Is there a gap in a chain of 4 species with biased exchange?

Each site of an infinite chain has the states |0⟩, |1⟩, |2⟩, |3⟩, and H = Σhᵢ, where hᵢ acts on 2 consecutive sites as 3P₁ + P₂ + 2P₃ + P₄ + 3P₅ + P₆, with orthogonal projectors on
P₁: |01⟩ − 4|10⟩
P₂: |02⟩ − 2|20⟩
P₃: |03⟩ − 3|30⟩
P₄: |12⟩ − 4|21⟩
P₅: |13⟩ − 2|31⟩
P₆: |23⟩ − 4|32⟩
Bound Δ, the infimum of the positive spectrum over all finite defects and domain walls between zero-energy states.

All bounds are rounded outwards (lower ones down, upper ones up). The percentage after “at least” comes from the printed bounds, and is rounded down.

The moves conserve the counts N(1), N(2) and N(3). Up to period 3, the repeating patterns on which no term acts are 0, 1, 2 and 3.

Upper bounds. H maps a finite defect in such patterns only to other shapes and positions of it, and any positive level among these is at least Δ (z is the Bloch phase per step, tried at ±1). A search of hundreds of defects for low levels gave these examples:
- …000 1 000… only hops, in steps of 1. On it 17H = 51 − 12z − 12z⁻¹. At z = 1 this is 27/17.
- …000 3 000… only hops, in steps of 1. On it 5H = 10 − 3z − 3z⁻¹. At z = 1 this is 4/5.
- …000 2 000… only hops, in steps of 1. On it 5H = 5 − 2z − 2z⁻¹. At z = 1 this is 1/5.

On 3 sites, h₁+h₂ splits the strings on which it acts into connected classes. Those with the lowest nonzero levels are:
002 020 200 (and 1 more with this spectrum): [[1,−2,0], [−2,5,−2], [0,−2,4]]/5, eigenvalues 0, 3/5, 7/5
003 030 300 (and 1 more with this spectrum): [[1,−3,0], [−3,10,−3], [0,−3,9]]/5, eigenvalues 0, 7/5, 13/5
012 021 102 120 201 210: [[20,−20,−60,0,0,0], [−20,97,0,0,−34,0], [−60,0,257,−34,0,0], [0,0,−34,73,0,−20], [0,−34,0,0,83,−60], [0,0,0,−20,−60,320]]/85, eigenvalues 0, 0.577, 0.787, 1.43, 3.25, …
023 032 203 230 302 320: [[22,−20,−34,0,0,0], [−20,97,0,0,−51,0], [−34,0,85,−51,0,0], [0,0,−51,158,0,−20], [0,−51,0,0,170,−34], [0,0,0,−20,−34,148]]/85, eigenvalues 0, 0.778, 0.913, 1.59, 2.20, …
112 121 211 (and 3 more with this spectrum): [[1,−4,0], [−4,17,−4], [0,−4,16]]/17, eigenvalues 0, 13/17, 21/17
123 132 213 231 312 321: [[10,−20,−20,0,0,0], [−20,131,0,0,−102,0], [−20,0,131,−102,0,0], [0,0,−102,209,0,−20], [0,−102,0,0,209,−20], [0,0,0,−20,−20,160]]/85, characteristic polynomial x(289x² − 1156x + 679)(289x³ − 1734x² + 2991x − 1422), eigenvalues 0, (34 − 3√53)/17, 0.789, 1.86, (34 + 3√53)/17, …

Lower bounds. Let εₘ be the least nonzero level of m consecutive terms with open ends. Terms more than 1 apart commute, so their products are ≥ 0, and ‖h‖ ≤ 3. Squaring the block and adding its translates, as Knabe did, then gives Δ ≥ (mεₘ − 3)/(m − 1), which no length below makes positive. A semidefinite program also finds a γ for which H² − γH splits into positive m-term pieces and positive distant products, so Δ ≥ γ.
m | largest matrix | εₘ ≥ | in the class of | unknowns in the program | γ | seconds
2 | 6 | 0.5773 | 012 | 6 | 0.199999 | 0.04
3 | 24 | 0.4167 | 0012 | – | not run | 0.02
4 | 60 | 0.3408 | 00012 | – | not run | 0.05
5 | 180 | 0.2991 | 000012 | – | not run | 0.2

A short certificate, checked exactly, is M = {h₁,h₂} + ΣᵢΣ_P aᵢ(P) g(P) Pᵢ ≥ 0, where h = Σg(P) P:
projector | g | a₁, a₂ | g − Σa
P₁ | 3 | 3/2, 13/10 | 1/5
P₂ | 1 | 2/5, 2/5 | 1/5
P₃ | 2 | 1/2, 13/10 | 1/5
P₄ | 1 | 1/3, 7/15 | 1/5
P₅ | 3 | 1, 9/5 | 1/5
P₆ | 1 | 1/5, 3/5 | 1/5
The anticommutators have total weight 1 at distance 1, as in H², and farther terms commute and have products ≥ 0. So the translates of M add up to at most H² − (1/5)H, and Δ ≥ 1/5. On the tightest classes of connected states on which a term acts, M is
002 020 200 (and 1 more with this spectrum): [[2,−6,4], [−6,18,−12], [4,−12,8]]/25, eigenvalues 0 (×2), 28/25
003 030 300 (and 1 more with this spectrum): [[13,−45,18], [−45,158,−69], [18,−69,45]]/50, eigenvalues 0, 13/50, 203/50
012 021 102 120 201 210: eigenvalues 0, 0.00168, 0.0221, 1.22, 6.03, …
013 031 103 130 301 310: [[1323,−2220,−1380,360,612,0], [−2220,4573,720,0,−1569,360], [−1380,720,4781,−2409,0,612], [360,0,−2409,4335,720,−5736], [612,−1569,0,720,1500,−3300], [0,360,612,−5736,−3300,16680]]/850, eigenvalues 0, 0.314, 1.12, 6.21, 8.20, …
023 032 203 230 302 320: [[118,−200,−224,204,120,0], [−200,885,80,0,−837,204], [−224,80,765,−1101,0,120], [204,0,−1101,2179,80,−560], [120,−837,0,80,1445,−1068], [0,204,120,−560,−1068,1712]]/850, eigenvalues 0, 0.0974, 0.197, 1.24, 2.91, …
112 121 211 (and 1 more with this spectrum): [[119,−536,240], [−536,2469,−1300], [240,−1300,1360]]/4335, eigenvalues 0, 0.120, 0.791
113 131 311 (and 1 more with this spectrum): [[27,−72,36], [−72,195,−102], [36,−102,60]]/25, characteristic polynomial x(625x² − 7050x + 1701), eigenvalues 0, 0.247, 11.0
123 132 213 231 312 321: eigenvalues 0, 0.0122, 0.0262, 2.13, 5.16, …
223 232 322 (and 1 more with this spectrum): [[51,−224,80], [−224,993,−388], [80,−388,272]]/1445, eigenvalues 0, 0.0729, 0.838

The certificate meets the last defect's level, so Δ = 1/5 exactly. The level ε₅ exceeds Δ by at least 49%.